H₆⁵⁺ as a pentagonal pyramid: a lower bound from the local energy, built term by term

An electron moves around these fixed nuclei, with positions (x, y, z) in bohr:
  1: charge 1 at (0, 0, 0.92)
  2: charge 1 at (1.7, 0, −0.18)
  3: charge 1 at (0.53, 1.62, −0.18)
  4: charge 1 at (−1.38, 1, −0.18)
  5: charge 1 at (−1.38, −1, −0.18)
  6: charge 1 at (0.53, −1.62, −0.18)
E is the ground-state energy. In atomic units, without the constant repulsion between the nuclei, H = −∇²/2 + V, where V is the sum over the nuclei of −(charge)/(distance from the nucleus). Write Δ for ∇².
A variational calculation with many Gaussians gives E ≈ −3.1638 (computed). The task is to prove a lower bound without a basis set.

Terms that are alike share a coefficient, and are written as sums:
  Σ is over all the nuclei
  Σ_A is over nucleus 1
  Σ_B is over nuclei 2, 3, 4, 5 and 6
  Σ_K is over the pairs (1, 2), (1, 3), (1, 4), (1, 5) and (1, 6), 2.0 apart
  Σ_L is over the pairs (2, 3), (2, 6), (3, 4), (4, 5) and (5, 6), 2.0 apart
  Σ_T is over the triples (1, 2, 3), (1, 2, 6), (1, 3, 4), (1, 4, 5) and (1, 5, 6)
Inside a sum, a, b and d are the electron's distances from the first, second and third nucleus. So |∇a| = 1 and Δa = 2/a, and c = ∇a·∇b is the cosine of the angle between the directions to the two nuclei. Also r² = x² + y² + z².

The local energy of φ = exp(−S) is
  W = Hφ/φ = V + ΔS/2 − |∇S|²/2.
For any state ψ, integration by parts gives ⟨ψ|H − W|ψ⟩ = ∫|∇ψ − ψ∇φ/φ|²/2 ≥ 0, so E ≥ inf W (Barta's inequality). Here S must be finite inside the region. It may have cusps, but no kink across a surface, which would add a delta function to W. W is concave in the coefficients of S, so optimizing them is a convex problem with one constraint for each configuration, and only a few constraints are active. Adding a multiple of f to S changes W at the rate Δf/2 − ∇S·∇f. It can raise the best bound by at most its coefficient times the sum of these rates, weighted by the active constraints' Lagrange multipliers. Limits are for ε → 0⁺. Where W diverges, the constraint is that its leading coefficient is not negative, and the rates are those of that coefficient. The rates use the printed coefficients. Multipliers and optimized values are only computed. The multipliers add up to 1, apart from those where W diverges, and negligible ones are left out. “Proved” means that W ≥ the bound was verified for all configurations by interval arithmetic on boxes, with 1/r as a coordinate far away, and with each pole bounded through its coefficient. Proved bounds are rounded down, and the gaps and their percentages come from the bounds and E as printed.

Start with S = α Σ_A(a) + β Σ_B(a), a product of orbitals on all the nuclei. W's poles at the nuclei must not be negative, so α ≥ 1 and β ≥ 1. But far away all the ∇a are parallel, so |∇S|² tends to at least 36, and the best bound is only −18. S needs each cusp only near its own nucleus.

Each new term comes from a scan of simple ones, with additive constants sized from the variational calculation. Every candidate in turn is added, with all the coefficients roughly optimized, and one is picked by how close its bound comes to the computed E, with a penalty for a long formula. The other candidates shown are sampled afterwards, favouring those that gain, but leaving out any that beat it or nearly tie. Pairs of the candidates shown are tried too, though some may be skipped. A pair is kept only if it looks clearly better than those tried that include the term picked and have no tiny coefficient. The search also tries dropping a term that it added earlier, or changing any additive constant in it. These tries are reported only when they are adopted.

Round 1. About 130 candidates are tried for a term γf, including these:
  f = z/(5 + r²)², Δf = 24r²z/(5 + r²)⁴ − 20z/(5 + r²)³.
  f = ln(Σ(exp(−2a))), for which, with m for the sum, ∇m = Σ((−2 exp(−2a))∇a), Δm = Σ((4 − 4/a) exp(−2a)) and Δf = Δm/m − |∇m|²/m².
  f = Σ_K(1/(a + b)), Δf = Σ_K(−2/(a(a + b)²) − 2/(b(a + b)²) + 4(1 + c)/(a + b)³).
  f = ln(2 Σ_A(exp(−a)) + Σ_B(exp(−a))).
With all the coefficients optimized again:
  f | best γ | bound
  z/(5 + r²)² | no gain (meaning under about 1% of what is left to gain)
  ln(Σ(exp(−2a))) | −0.44 | −3.40
  Σ_K(1/(a + b)) | −0.97 | −8.90
  ln(2 Σ_A(exp(−a)) + Σ_B(exp(−a))) | −1.5 | −3.25
Keep ln(2 Σ_A(exp(−a)) + Σ_B(exp(−a))), so that S = α Σ_A(a) + β Σ_B(a) + γ ln(2 Σ_A(exp(−a)) + Σ_B(exp(−a))).
With γ = −1.5, β = 0.115 and α = −0.05, E ≥ −3.255 is proved, which leaves a gap of 0.091 to the computed E.
At the optimum, the active constraints are:
  (1) (0, 0, −0.2), 1.1 from nucleus 1: multiplier 0.55
  (2) (2.03, 0, 0.02), 0.39 from nucleus 2: multiplier 0.23
  (3) (0, 0, 1.46), 0.54 from nucleus 1: multiplier 0.22

Round 2. About 120 candidates are tried for a term δf, including these:
  f = Σ_L((a − b)⁴), Δf = Σ_L(8(a − b)³/a − 8(a − b)³/b + 24(1 − c)(a − b)²).
  f = Σ_L((a − b)²/(a + b)²), Δf = Σ_L(4(a − b)/(a(a + b)²) − 4(a − b)/(b(a + b)²) + 4(1 − c)/(a + b)² − 4(a − b)²/(a(a + b)³) − 4(a − b)²/(b(a + b)³) + 12(1 + c)(a − b)²/(a + b)⁴).
  f = 1/(0.5 + r²), Δf = 8r²/(0.5 + r²)³ − 6/(0.5 + r²)².
  f = Σ_T(abd/(a + b + d)³).
  f = Σ_K((a − b)³), Δf = Σ_K(−6a²/b + 30a + 6b²/a − 30b − 12ac + 12bc).
With all the coefficients optimized again:
  f | rates at (1), (2), (3) | weighted sum | best δ | bound
  Σ_L((a − b)⁴) | 0.00034, −56, 0.000090 | −13 | −0.0013 | −3.243
  Σ_L((a − b)²/(a + b)²) | 0.60, −0.21, 0.16 | 0.32 | 0.015 | −3.250
  1/(0.5 + r²) | −8.5, 0.35, 0.76 | −4.4 | −0.0024 | −3.249
  Σ_T(abd/(a + b + d)³) | −0.081, 0.011, −0.053 | −0.054 | −0.41 | −3.237
  Σ_K((a − b)³) | −19, −11, 28 | −6.8 | −0.00098 | −3.250
Keep Σ_T(abd/(a + b + d)³), so that S = α Σ_A(a) + β Σ_B(a) + γ ln(2 Σ_A(exp(−a)) + Σ_B(exp(−a))) + δ Σ_T(abd/(a + b + d)³).
With δ = −0.4, γ = −1.55, β = 0.108 and α = −0.04, E ≥ −3.24 is proved, which leaves a gap of 0.076.
At the optimum, the active constraints are:
  (1) (0, 0, −0.3), 1.2 from nucleus 1: multiplier 0.41
  (2) (1, 0.7, 0.7), 1.2 from nucleus 1: multiplier 0.34
  (3) (2.02, 0, 0.08), 0.41 from nucleus 2: multiplier 0.25
  (4) (ε, 0, 0.92), on nucleus 1: εW → α − 0.752γ + 0.308δ − 1 (to three digits), multiplier 0.15

Round 3. About 120 candidates are tried for a term ηf, including these:
  f = Σ_A(1/(1 + a²)), Δf = Σ_A(8a²/(1 + a²)³ − 6/(1 + a²)²).
  f = z/(1 + r²)², Δf = 24r²z/(1 + r²)⁴ − 20z/(1 + r²)³.
  f = Σ_A(1/(5 + a²)), Δf = Σ_A(8a²/(5 + a²)³ − 6/(5 + a²)²).
  f = Σ_L(ln(a + b)), Δf = Σ_L(2/(a(a + b)) + 2/(b(a + b)) − 2(1 + c)/(a + b)²).
  f = Σ_B(a²/(3 + a)), Δf = Σ_B(6/(3 + a) − 6a/(3 + a)² + 2a²/(3 + a)³).
With all the coefficients optimized again:
  f | rates at (1), (2), (3), (4) | weighted sum | best η | bound
  Σ_A(1/(1 + a²)) | 0.16, 0.23, 0.17, 0 | 0.19 | 0.075 | −3.228
  z/(1 + r²)² | 2.5, 0.047, −0.015, 0 | 1.0 | 0.029 | −3.224
  Σ_A(1/(5 + a²)) | −0.011, 0.00046, 0.047, 0 | 0.0074 | 1.0 | −3.229
  Σ_L(ln(a + b)) | 1.0, −0.59, −1.6, 0 | −0.19 | −0.078 | −3.228
  Σ_B(a²/(3 + a)) | 2.03, −0.436, −2.40, 0 | 0.084 | 0.048 | −3.233
Keep z/(1 + r²)², so that S = α Σ_A(a) + β Σ_B(a) + γ ln(2 Σ_A(exp(−a)) + Σ_B(exp(−a))) + δ Σ_T(abd/(a + b + d)³) + ηz/(1 + r²)².
With η = 0.03, δ = −0.6, γ = −1.59, β = 0.093 and α = −0.009, E ≥ −3.226 is proved, which leaves a gap of 0.062.
At the optimum, the active constraints are:
  (1) (1.02, 0.7, 0.61), 1.3 from nuclei 1, 2 and 3: multiplier 0.6
  (2) (0.01, 0, −0.88), 1.8 from nuclei 1, 2, 3, 4, 5 and 6: multiplier 0.18
  (3) (1.94, 0, −0.04), 0.28 from nucleus 2: multiplier 0.11
  (4) (0.01, 0, 0.15), 0.77 from nucleus 1: multiplier 0.11
  (5) (ε, 0, 0.92), on nucleus 1: εW → α − 0.752γ + 0.308δ − 1 (to three digits), multiplier 0.097

Round 4. About 120 candidates are tried for a term ζf, including these:
  f = Σ_L(ln(5 + ab)), Δf = Σ_L(2a/(b(5 + ab)) + 2b/(a(5 + ab)) + 2c/(5 + ab) − a²/(5 + ab)² − b²/(5 + ab)² − 2abc/(5 + ab)²).
  f = Σ_K((a − b)⁴), Δf = Σ_K(8(a − b)³/a − 8(a − b)³/b + 24(1 − c)(a − b)²).
  f = 1/Σ(1/(0.5 + a)), for which, with m for the sum, ∇m = Σ((−1/(0.5 + a)²)∇a), Δm = Σ(2/(0.5 + a)³ − 2/(a(0.5 + a)²)) and Δf = 2|∇m|²/m³ − Δm/m².
  f = ln(Σ(a)), for which, with m for the sum, ∇m = Σ((1)∇a), Δm = Σ(2/a) and Δf = Δm/m − |∇m|²/m².
One more from the sample is left out, because its weighted sum of rates is unreliable.
With all the coefficients optimized again:
  f | rates at (1), (2), (3), (4), (5) | weighted sum | best ζ | bound
  Σ_L(ln(5 + ab)) | −0.21, 0.20, 0.039, 1.3, 0 | 0.057 | 0.22 | −3.212
  Σ_K((a − b)⁴) | −2.9, 0.068, −58, 64, −170 | −18 | −0.00043 | −3.219
  1/Σ(1/(0.5 + a)) | −0.041, −0.050, 0.22, 0.033, 0.25 | 0.018 | 0.56 | −3.219
  ln(Σ(a)) | −0.086, −0.019, −0.27, 0.44, 0.099 | −0.027 | −0.093 | −3.223
Keep Σ_L(ln(5 + ab)), so that S = α Σ_A(a) + β Σ_B(a) + γ ln(2 Σ_A(exp(−a)) + Σ_B(exp(−a))) + δ Σ_T(abd/(a + b + d)³) + ηz/(1 + r²)² + ζ Σ_L(ln(5 + ab)).
With ζ = 0.22, η = 0.038, δ = −0.45, γ = −1.45, β = 0.013 and α = 0.05, E ≥ −3.214 is proved, which leaves a gap of 0.050.
At the optimum, the active constraints with the largest multipliers, apart from those where W diverges, are:
  (1) (0.63, 0.44, 0.05), 1.2 from nuclei 1, 2 and 3: multiplier 0.38
  (2) (2.14, 0, −0.04), 0.46 from nucleus 2: multiplier 0.2
  (3) (0, 0, −1), 1.9 from nuclei 1, 2, 3, 4, 5 and 6: multiplier 0.2
  (4) (0, 0, 1.54), 0.62 from nucleus 1: multiplier 0.09

Round 5. About 100 candidates are tried for a term κf, including these:
  f = Σ_K((a − b)²), Δf = Σ_K(12 − 4a/b − 4b/a − 4c).
  f = Σ_K((a − b)⁴).
  f = z/(5 + r²), Δf = 8r²z/(5 + r²)³ − 10z/(5 + r²)².
  f = z/(1 + r²), Δf = 8r²z/(1 + r²)³ − 10z/(1 + r²)².
  f = Σ_L(1/(5 + ab)), Δf = Σ_L(−2a/(b(5 + ab)²) − 2b/(a(5 + ab)²) − 2c/(5 + ab)² + 2a²/(5 + ab)³ + 2b²/(5 + ab)³ + 4abc/(5 + ab)³).
With all the coefficients optimized again:
  f | best κ | bound
  Σ_K((a − b)²) | no gain
  Σ_K((a − b)⁴) | −0.00076 | −3.201
  z/(5 + r²) | 0.091 | −3.211
  z/(1 + r²) | 0.038 | −3.210
  Σ_L(1/(5 + ab)) | 0.59 | −3.210
Keep Σ_K((a − b)⁴), so that S = α Σ_A(a) + β Σ_B(a) + γ ln(2 Σ_A(exp(−a)) + Σ_B(exp(−a))) + δ Σ_T(abd/(a + b + d)³) + ηz/(1 + r²)² + ζ Σ_L(ln(5 + ab)) + κ Σ_K((a − b)⁴).
With κ = −0.0008, ζ = 0.3, η = 0.01, δ = −0.78, γ = −1.38, β = −0.013 and α = 0.076, E ≥ −3.203 is proved, which leaves a gap of 0.039.

So far, S = 0.076 Σ_A(a) − 0.013 Σ_B(a) − 1.38 ln(2 Σ_A(exp(−a)) + Σ_B(exp(−a))) − 0.78 Σ_T(abd/(a + b + d)³) + 0.01z/(1 + r²)² + 0.3 Σ_L(ln(5 + ab)) − 0.0008 Σ_K((a − b)⁴)
gives E ≥ −3.203. The gap is 1.2% of the binding energy, −E.

The search went further. Those steps are left out, as each gained little or was not proved, but they did lead to a better bound. The best one proved is E ≥ −3.198, which leaves a gap of 0.034, and comes from
  S = 0.081 Σ_A(a) − 0.0194 Σ_B(a) − 1.42 ln(2 Σ_A(exp(−a)) + Σ_B(exp(−a))) − 0.9 Σ_T(abd/(a + b + d)³) + 0.01z/(1 + r²)² + 0.3 Σ_L(ln(5 + ab)) − 0.0008 Σ_K((a − b)⁴) + 0.5z/(5 + r²)².